Eight strictly correlated electrons in a dome-shaped dot with a dome-shaped core

In the continuous plane, eight electrons have a density ρ that is the sum of a part ∝ (1 − r²/4) for r < 2, holding 6, and a part ∝ √(1 − r²/16) for r < 4, holding 2. Pairs at distance d repel with w = 1/d. V is the least mean repulsion of any plan, a joint distribution of the 8 positions with density ρ.

Bounds on V and on integrals are rounded outwards (lower ones down, upper ones up), and percentages come from the printed numbers unless stated otherwise. The tangent's constant term is rounded down.

For a closed-form bound, project each position stereographically to a unit vector X in three dimensions, with r = 1.1 on the equator. Then 1/d = cc′/|X − X′| for c² = 2.2/(1.21 + r²). By its tangent in |X − X′|² near 1.5², 1/|X − X′| is at least 0.7037 + 0.2963 X·X′. The pair sums are squares of Σc and ΣcX less self-terms, and a mean square is at least the squared mean. With ∫ρc ≥ 7.127, ∫ρc² ≤ 6.840 and |∫ρcX| ≥ 0.50, this gives V ≥ ½[0.7037(7.127² − 6.840) + 0.2963(0.50² − 6.840)] ≥ 14.4.

Upper bounds. The mean number N(r) within r is 1, 2, … at r = 0.571, 0.826, 1.04, 1.24, 1.44, 1.68, 2.43. Cut ρ into 1600 thin annuli of equal weight, deal them into 200 equally likely configurations, optimize each one's angles and rotate it at random. Placing electrons at N(r) = t, 1 + t, 2 + t, … for 0 < t < 1 gives V ≤ 15.647, the zigzag t, 2 − t, 2 + t, 4 − t, 4 + t, … gives 15.570, and annealing the deal gives 15.547 (5 s).

Lower bounds. Suppose w ≥ g = u(r) + u(r′) + Σ_{l≤L} K_l(r, r′) cos lθ at all radii and mutual angles θ, where each kernel K_l is positive semidefinite. Summed over all pairs and self-pairs, its term is a sum of squared multipole moments, which average at least those of ρ (zero for l > 0). So V ≥ 7∫ρu + ½∬ρρK₀ − ½Σ∫ρK_l(r, r). A semidefinite program finds g in 18 radial splines, and interval arithmetic checks it everywhere, lowering it slightly where needed. Gaps to the best plan are relative to its repulsion:
L | unknowns | V ≥ | gap | time | g at r = r′ = 1.2
0 | 171 | 11.749 | 24% | 5 s | 0.417
1 | 342 | 14.528 | 6.6% | 7 s | 0.584 + 0.232 cos θ
2 | 513 | 15.291 | 1.6% | 8 s | 0.677 + 0.360 cos θ + 0.099 cos 2θ
3 | 684 | 15.489 | 0.37% | 7 s | 0.729 + 0.434 cos θ + 0.153 cos 2θ + 0.040 cos 3θ
4 | 855 | 15.507 | 0.26% | 8 s | 0.751 + 0.466 cos θ + 0.178 cos 2θ + 0.058 cos 3θ + 0.011 cos 4θ
6 | 1197 | 15.508 | 0.25% | 13 s | 0.750 + 0.465 cos θ + 0.177 cos 2θ + 0.058 cos 3θ + 0.012 cos 4θ
Terms of g under 0.0005 in size are left out.

So 15.508 ≤ V ≤ 15.547. What follows is uncertified. In the best plan, multipole fluctuations account for 6% of the unrounded gap (l = 0), 10% (l = 1), 8% (l = 2), 5% (l = 3) and 2% (l = 4). The rest is any other l, w − g on the plan's pairs, and discretization.

The bound's derivative approximates the Kantorovich potential v = δV/δρ; a trap −v would balance the repulsion. The last three columns are averages over the best plan, for an electron at r and for the count within r:
r | N(r) | ρ | v − v(3.5) | r² × outward force | distance to nearest neighbour | count's variance
0.25 | 0.20 | 1.0 | 4.08 | 0.04 | 1.1 | 0.16
0.44 | 0.60 | 0.97 | 3.92 | 0.19 | 0.98 | 0.24
0.67 | 1.35 | 0.91 | 3.63 | 0.69 | 1.1 | 0.23
0.85 | 2.11 | 0.84 | 3.33 | 1.28 | 1.1 | 0.52
1 | 2.81 | 0.77 | 3.05 | 1.87 | 1.1 | 0.24
1.2 | 3.81 | 0.67 | 2.67 | 2.78 | 1.1 | 0.31
1.3 | 4.31 | 0.61 | 2.47 | 3.24 | 1.2 | 0.38
1.5 | 5.26 | 0.47 | 2.10 | 4.10 | 1.2 | 0.73
1.7 | 6.05 | 0.32 | 1.76 | 4.76 | 1.3 | 0.09
1.9 | 6.58 | 0.15 | 1.43 | 5.23 | 1.4 | 0.24
3 | 7.42 | 0.039 | 0.313 | 6.52 | 2.3 | 0.25
3.5 | 7.77 | 0.029 | 0 | 6.73 | 2.5 | 0.17

How closely the rounded series for g follow w at r = r′ = 1.2 (rounded and not yet lowered, they can slightly exceed it):
θ | w | L = 1 | L = 2 | L = 4 | L = 6
15° | 3.192 | 0.808 | 1.110 | 1.402 | 1.399
30° | 1.610 | 0.785 | 1.038 | 1.238 | 1.235
45° | 1.089 | 0.748 | 0.932 | 1.028 | 1.026
60° | 0.833 | 0.700 | 0.808 | 0.832 | 0.830
75° | 0.684 | 0.644 | 0.684 | 0.682 | 0.682
90° | 0.589 | 0.584 | 0.578 | 0.584 | 0.585
105° | 0.525 | 0.524 | 0.498 | 0.523 | 0.523
120° | 0.481 | 0.468 | 0.448 | 0.482 | 0.481
150° | 0.431 | 0.383 | 0.415 | 0.431 | 0.430
180° | 0.417 | 0.352 | 0.416 | 0.416 | 0.416

Each program's dual is a relaxed pair distribution. In any plan 8 + 2⟨Σ_{i<j} cos lθ⟩ is a mean square, but these distributions need to keep it nonnegative only for l ≤ L:
l | L = 1 | L = 2 | L = 4 | L = 6 | plan
1 | 0.5 | 0.04 | 0.1 | 0.1 | 0.1
2 | −42 | 2.3 | 1.1 | 1.1 | 0.9
3 | 28 | −30 | 4 | 4 | 4
4 | 45 | 37 | 1.2 | 1.1 | 1.6
5 | −19 | 6 | 15 | 15 | 13
6 | −14 | 28 | 18 | 22 | 15

Some of the plan's configurations, as radii and angles from the outermost, with their repulsion before rounding:
3.3 at 0°, 2.6 at 122°, 1.3 at 236°, 1.2 at 305°, 1.1 at 169°, 1.0 at 18°, 0.93 at 90°, 0.18 at 257°: repulsion 15.0
2.7 at 0°, 2.3 at 88°, 1.4 at 260°, 1.4 at 191°, 1.0 at 326°, 0.95 at 127°, 0.83 at 44°, 0.31 at 230°: repulsion 15.5
3.0 at 0°, 1.8 at 77°, 1.6 at 250°, 1.5 at 181°, 1.1 at 315°, 0.84 at 123°, 0.75 at 27°, 0.40 at 234°: repulsion 15.7
3.3 at 0°, 1.7 at 83°, 1.7 at 237°, 1.3 at 169°, 1.2 at 309°, 0.88 at 18°, 0.61 at 110°, 0.48 at 242°: repulsion 15.5
2.7 at 0°, 1.9 at 121°, 1.6 at 285°, 1.5 at 192°, 1.2 at 56°, 0.74 at 345°, 0.66 at 244°, 0.54 at 128°: repulsion 15.8